A quantum dot of 16 unit cubes in three layers

Layer 1:
· · A ·
B C D ·
E F G ·
· · · ·

Layer 2:
· · · ·
H I J K
L M N ·
O · · ·

Layer 3:
· · · ·
· · · ·
P · · ·
· · · ·

Layers are stacked along z, with x to the right and y up the page. Bound the lowest eigenvalue λ of the continuum −∇² in the union of A to P, with ψ = 0 on its surface. How is the kinetic energy shared between the directions?

Bounds, including the ranges in percent, are rounded outwards (lower ones down, upper ones up). Gaps and those ranges come from the printed bounds.

Enlarging the dot lowers λ, so the enclosing 4×4×3 box gives λ ≥ π²(1/16 + 1/16 + 1/9) ≥ 2.330. The ball of the same volume 16, with a radius just under 1.5632, lies lower too (Faber–Krahn), so λ ≥ π²/1.5632² ≥ 4.038. Along a wall-to-wall chord of length ℓ, the kinetic energy is at least π²/ℓ² per unit probability. Summed over the axis-parallel chords through a point, 1/ℓ² is 1/9 + 1/9 + 1/9 = 1/3 in L; 1/16 + 1/9 + 1/4 = 61/144 in H; 1/9 + 1/9 + 1/4 = 17/36 in D, E and G; 1/16 + 1/4 + 1/4 = 9/16 in I and J; 1/9 + 1/4 + 1/4 = 11/18 in B, C, F, M and N; 1/16 + 1 + 1 = 33/16 in K; and no less in A, O and P. So λ ≥ π²/3 ≥ 3.289.

A plane section, which costs at least its own lowest level (certified separately), can replace two of the chords. Each cube then pays for its section and for the chord normal to it.

normal | sections and their lower bounds | a cheapest cube | λ ≥
x | BEHLOP 4.31; ADGJN 4.69; CFIM 4.93; K 19.73 | H: 4.31 + π²/16 | 4.92
y | EFGLMNP 3.47; BCDHIJK 3.49; A, O 19.73 | G: 3.47 + π²/9 | 4.56
z | HIJKLMNO 3.41; ABCDEFG 3.47; P 19.73 | L: 3.41 + π²/9 | 4.50

The inscribed 3×2×2 box BCDEFGHIJLMN gives λ ≤ 11π²/18 ≤ 6.032. A better trial state mixes the normalized ground states of four boxes, each extended by zero: u₁ on BCDEFGHIJLMN (3×2×2, level 6.032), u₂ on ADG (1×3×1, level 20.84), u₃ on ELP (1×1×3, level 20.84) and u₄ on HLO (1×3×1, level 20.84). Where they overlap, (∫uᵢuⱼ, ∫∇uᵢ·∇uⱼ) is (0.174, 0.812) for u₁u₂, u₁u₃ and u₁u₄; (0.512, 6.19) for u₃u₄. These are rounded to the safe side, and ψ = 100u₁ + 2u₂ + u₃ + u₄ has ∫ψ² ≥ 10146.224 and ∫|∇ψ|² ≤ 61107.02, so λ ≤ 6.023.

Hersch's method gives each shared face its own number p, and adds p∫ψ² over that face to the energy on one side and −p∫ψ² on the other, which changes nothing in total. Each cube then separates into intervals with these Robin coefficients at their ends (∞ at walls), and λ is at least the lowest cube's level. The table gives each interval's two coefficients and its ground state, with rounded constants and coordinates measured within the cube, and adds up the exact levels, each rounded down.

cube | x ends: ground state | y | z | level ≥
A | (∞, ∞): sin(πx) | (−3.73, ∞): sinh(3.73(1−y)) | (∞, ∞): sin(πz) | 9.86 − 13.89 + 9.86 = 5.83
B | (∞, −0.57): sin(1.09x) | (−0.07, ∞): sin(1.52(1−y)) | (∞, −0.07): sin(1.52z) | 1.18 + 2.32 + 2.32 = 5.82
C | (0.57, 0.36): cos(0.924x − 0.55) | (0.02, ∞): sin(1.58(1−y)) | (∞, 0): sin(πz/2) | 0.85 + 2.50 + 2.46 = 5.81
D | (−0.36, ∞): sin(1.30(1−x)) | (0.04, 3.73): sin(1.27(1−y) + 0.33) | (∞, 0.03): sin(1.59z) | 1.69 + 1.62 + 2.52 = 5.83
E | (∞, −0.56): sin(1.10x) | (∞, 0.07): sin(1.61y) | (∞, −0.21): sin(1.42z) | 1.20 + 2.60 + 2.02 = 5.82
F | (0.56, 0.61): cos(1.03x − 0.50) | (∞, −0.02): sin(1.56y) | (∞, −0.06): sin(1.53z) | 1.06 + 2.42 + 2.34 = 5.82
G | (−0.61, ∞): sin(1.04(1−x)) | (∞, −0.04): sin(1.54y) | (∞, −0.05): sin(1.54z) | 1.08 + 2.38 + 2.36 = 5.82
H | (∞, −0.56): sin(1.10x) | (−0.21, ∞): sin(1.42(1−y)) | (0.07, ∞): sin(1.61(1−z)) | 1.20 + 2.02 + 2.60 = 5.82
I | (0.56, 0.56): cos(1.01x − 0.51) | (−0.06, ∞): sin(1.53(1−y)) | (0, ∞): cos(πz/2) | 1.02 + 2.34 + 2.46 = 5.82
J | (−0.56, 3.73): sin(0.718(1−x) + 0.19) | (0.23, ∞): sin(1.70(1−y)) | (−0.03, ∞): sin(1.55(1−z)) | 0.51 + 2.90 + 2.40 = 5.81
K | (−3.73, ∞): sinh(3.73(1−x)) | (∞, ∞): sin(πy) | (∞, ∞): sin(πz) | −13.89 + 9.86 + 9.86 = 5.83
L | (∞, −0.19): sin(1.44x) | (3.73, 0.21): sin(1.37y + 0.35) | (0.21, 3.73): sin(1.37(1−z) + 0.35) | 2.07 + 1.87 + 1.87 = 5.81
M | (0.19, 0.53): cos(0.810x − 0.23) | (∞, 0.06): sin(1.61y) | (0.06, ∞): sin(1.61(1−z)) | 0.65 + 2.58 + 2.58 = 5.81
N | (−0.53, ∞): sin(1.13(1−x)) | (∞, −0.23): sin(1.41y) | (0.05, ∞): sin(1.60(1−z)) | 1.28 + 1.98 + 2.56 = 5.82
O | (∞, ∞): sin(πx) | (∞, −3.73): sinh(3.73y) | (∞, ∞): sin(πz) | 9.86 − 13.89 + 9.86 = 5.83
P | (∞, ∞): sin(πx) | (∞, ∞): sin(πy) | (−3.73, ∞): sinh(3.73(1−z)) | 9.86 + 9.86 − 13.89 = 5.83

Hence λ ≥ 5.81, set by C, J, L and M, which beats the planes' 4.92. Subdividing tightens this. Each row below uses the optimal p on its grid for the lower bound, and Rayleigh–Ritz with piecewise triquadratic functions for the upper one. Graded parts grow as 1:3:5 from both ends.

parts per side | numbers p | functions | lower | upper | gap/upper | time
1 | 24 | 53 | 5.83 | 6.01 | 3.0% | 8 ms
2 equal | 288 | 683 | 5.874 | 5.950 | 1.3% | 40 ms
4 equal | 2688 | 6743 | 5.905 | 5.941 | 0.61% | 0.4 s
4 graded | 2688 | 6743 | 5.915 | 5.938 | 0.39% | 0.5 s
6 graded | 9504 | 24323 | 5.924 | 5.937 | 0.22% | 7.2 s

Let T be the ground state's kinetic energy along one axis. Multiplying that term by t is the same as dividing lengths along the axis by √t, and the new level is at most 5.937 + (t − 1)T.

axis | t | lower | upper | hence
x | 0.64 | 5.514 | 5.539 | T ≤ 1.18
x | 1.44 | 6.393 | 6.417 | T ≥ 1.03
y | 0.64 | 5.052 | 5.071 | T ≤ 2.46
y | 1.44 | 6.958 | 6.989 | T ≥ 2.32
z | 0.64 | 5.035 | 5.057 | T ≤ 2.51
z | 1.44 | 6.982 | 7.009 | T ≥ 2.37

With 5.924 ≤ λ ≤ 5.937, T is 17% to 20% of λ along x (the best trial state has 18.5%), 39% to 42% of λ along y (the best trial state has 40.4%) and 39% to 43% of λ along z (the best trial state has 41.1%).